Sums of squares for a spin-½ chain with XIX and XZ terms

Each site n ∈ ℤ has a spin ½, with Pauli matrices Xₙ, Yₙ, Zₙ, and

H = Σₙ [XₙXₙ₊₂ + 0.5 XₙZₙ₊₁].

Bound the ground-state energy per site, e, by writing H as a constant plus squares.

Bounds are rounded outwards (lower ones down, upper ones up), but values after ≈ are rounded to the nearest. Gaps come from the printed numbers, unless stated otherwise.

Term by term, e ≥ −1.5. Anticommuting terms do better: (X₁X₃ + 0.5X₂Z₃)² = 1.25, so e ≥ −√1.25 ≥ −1.119.

A square A†A has a nonnegative mean, and a Pauli string's lies in [−1, 1]. Write ≃ for equality once summed over translates.
A = 9 + 4X₂Z₃ + 8X₁X₃ has A†A = 161 + 72X₂Z₃ + 144X₁X₃ ≃ 161 + 72X₁Z₂ + 144X₁X₃.
The summand of H is then ≃ (1/144) A†A − 161/144, so e ≥ −161/144 ≈ −1.1181. That does no better than the anticommuting sets.

Matrix-product states of bond dimension χ give e ≤ −1.0611 (χ = 2) and −1.0615 (χ = 4 to 32). The best product state found has −1.05902, which puts the correlation energy at about 0.00248. Gaps to −1.0615 below are fractions of that.

A semidefinite program finds the best squares built from all strings, of limited length, in a window of sites, with leftover terms of H bounded by their size:

most factors | most sites spanned | window | strings | e ≥ | gap | time
1 | 1 | 4 | 13 | −1.5 | 177× | 0.01 s
1 | 1 | 12 | 37 | −1.5 | 177× | 0.02 s
2 | 2 | 4 | 40 | −1.113 | 21× | 0.02 s
2 | 2 | 10 | 112 | −1.080 | 746% | 0.07 s
2 | 3 | 6 | 100 | −1.075 | 544% | 0.06 s
3 | 3 | 4 | 112 | −1.113 | 21× | 0.04 s
3 | 3 | 6 | 208 | −1.074 | 504% | 0.2 s
2 | 3 | 10 | 184 | −1.0679 | 258% | 0.2 s
3 | 3 | 8 | 304 | −1.0654 | 157% | 0.8 s
3 | 3 | 12 | 496 | −1.0629 | 56% | 6 s
3 | 4 | 6 | 397 | −1.074 | 504% | 0.6 s
4 | 4 | 6 | 640 | −1.074 | 504% | 2 s

So −1.0629 ≤ e ≤ −1.0615. The lower bound comes from the row (3, 3, 12), by a separate certificate that is not printed. The row (2, 3, 10) falls from −1.0679 to −1.0687 when the squares may not use Xₙ anywhere, −1.0682 without XₙYₙ₊₁, −1.0682 without YₙZₙ₊₂, −1.0681 without ZₙXₙ₊₁, −1.0680 without Yₙ and −1.0680 without XₙZₙ₊₂. Dropping the identity or XₙXₙ₊₂ alone widens its unrounded gap by under 2%. Other strings, which it uses no more than these, were not tested.

uncertified mean | best row's optimum | trial state
XₙXₙ₊₂ | −0.936 | −0.940
XₙZₙ₊₁ | −0.253 | −0.242